Casimir bounds for a Heisenberg magnet on a strip of three triangles

Site i has spin sᵢ and spin vector Sᵢ (ħ = 1). Enclose the lowest eigenvalue E₀ of
  H = 3S₁·S₂ + 3S₁·S₃ + 2S₂·S₃ + 2S₂·S₄ + 2S₃·S₄ + 3S₃·S₅ + 3S₄·S₅, with all spins 1/2

Bounds are rounded outwards (lower ones down, upper ones up). Percentages come from the rounded numbers as printed.

Giving each term its own lowest eigenvalue, E₀ ≥ −27/2. Larger blocks can do better, and the addition of angular momenta solves some of them.

If the spins of two groups of sites add up to p ≥ q, the scalar product of their spin vectors is at least −q(p + 1). Allowing stars (a site with some of its neighbours), write H as the sum of the left sides in
  2S₁·(S₂ + S₃) ≥ −2·(1/2)·2 = −2
  S₂·(S₁ + S₃ + S₄) ≥ −(1/2)·(5/2) = −5/4
  S₃·(S₁ + S₂ + S₄ + S₅) ≥ −(1/2)·3 = −3/2
  S₄·(S₂ + S₃ + S₅) ≥ −5/4
  2S₅·(S₃ + S₄) ≥ −2
The shared terms add up: 2 + 1 = 3 for S₁·S₂, S₁·S₃; 1 + 1 = 2 for S₂·S₃, S₂·S₄, S₃·S₄; 1 + 2 = 3 for S₃·S₅, S₄·S₅. So E₀ ≥ −8.

Over all pairs of a group with total spin S, Σ Sᵢ·Sⱼ = [S(S+1) − Σ sᵢ(sᵢ+1)]/2. Allowing fully connected groups, write H as the sum of the left sides in
  S₂·(S₁ + S₄) ≥ −(1/2)·2 = −1
  S₃·(S₁ + S₅) ≥ −1
  S₄·(S₂ + S₅) ≥ −1
  2[S₁·S₂ + S₁·S₃ + S₂·S₃] ≥ 2(3/4 − 3·(3/4))/2 = −3/2
  2[S₃·S₄ + S₃·S₅ + S₄·S₅] ≥ −3/2
Here 1 + 2 = 3 for S₁·S₂, S₁·S₃, S₃·S₅, S₄·S₅; 1 + 1 = 2 for S₂·S₄. So E₀ ≥ −6. Allowing bipartite blocks (two groups with every bond between them) gains nothing.

For an upper bound, take 4a − 2b + c − 2d, where a = (1,2)(3,5), b = (2,4)(3,5), c = (1,4)(2,3), d = (1,3)(4,5) are products of singlets (↑↓ − ↓↑)/√2, with the free spin up. Between two of them, Sᵢ·Sⱼ is −3/4 or 3/4 times the overlap if their bonds link i to j in an odd or even number of steps, and otherwise 0. So
  ⟨a|H|a⟩ = (3/4)(−3 − 3) = −9/2
  ⟨a|b⟩ = −1/2, ⟨a|H|b⟩ = (−3/8)(−3 − 2 − 3) = 3
  ⟨a|c⟩ = −1/4, ⟨a|H|c⟩ = (−3/16)(−3 + 3 − 2 + 2 − 2 − 3 + 3) = 3/8
  ⟨a|d⟩ = 1/4, ⟨a|H|d⟩ = (3/16)(−3 − 3 + 2 + 2 + 2 − 3 − 3) = −9/8
  ⟨b|H|b⟩ = (3/4)(−2 − 3) = −15/4
  ⟨b|c⟩ = −1/4, ⟨b|H|c⟩ = (−3/16)(3 − 3 − 2 − 2 + 2 − 3 − 3) = 3/2
  ⟨b|d⟩ = 1/4, ⟨b|H|d⟩ = (3/16)(3 − 3 − 2 − 2 + 2 − 3 − 3) = −3/2
  ⟨c|H|c⟩ = (3/4)(−2) = −3/2
  ⟨c|d⟩ = −1/4, ⟨c|H|d⟩ = (−3/16)(3 − 3 − 2 − 2 + 2 − 3 − 3) = 3/2
  ⟨d|H|d⟩ = (3/4)(−3 − 3) = −9/2
and ⟨H⟩ = [16·(−9/2) − 16·3 + 8·(3/8) − 16·(−9/8) + 4·(−15/4) − 4·(3/2) + 8·(−3/2) − 3/2 − 4·(3/2) + 4·(−9/2)]/[16 − 16·(−1/2) + 8·(−1/4) − 16·(1/4) + 4 − 4·(−1/4) + 8·(1/4) + 1 − 4·(−1/4) + 4] = −315/62 ≤ −5.0806.

Hence −6 ≤ E₀ ≤ −5.0806, a gap of 18% of the trial energy's depth below the spectrum's mean (at 0). Numerically (uncertified) E₀ ≈ −5.1213, so the lower bound has 96% of the slack.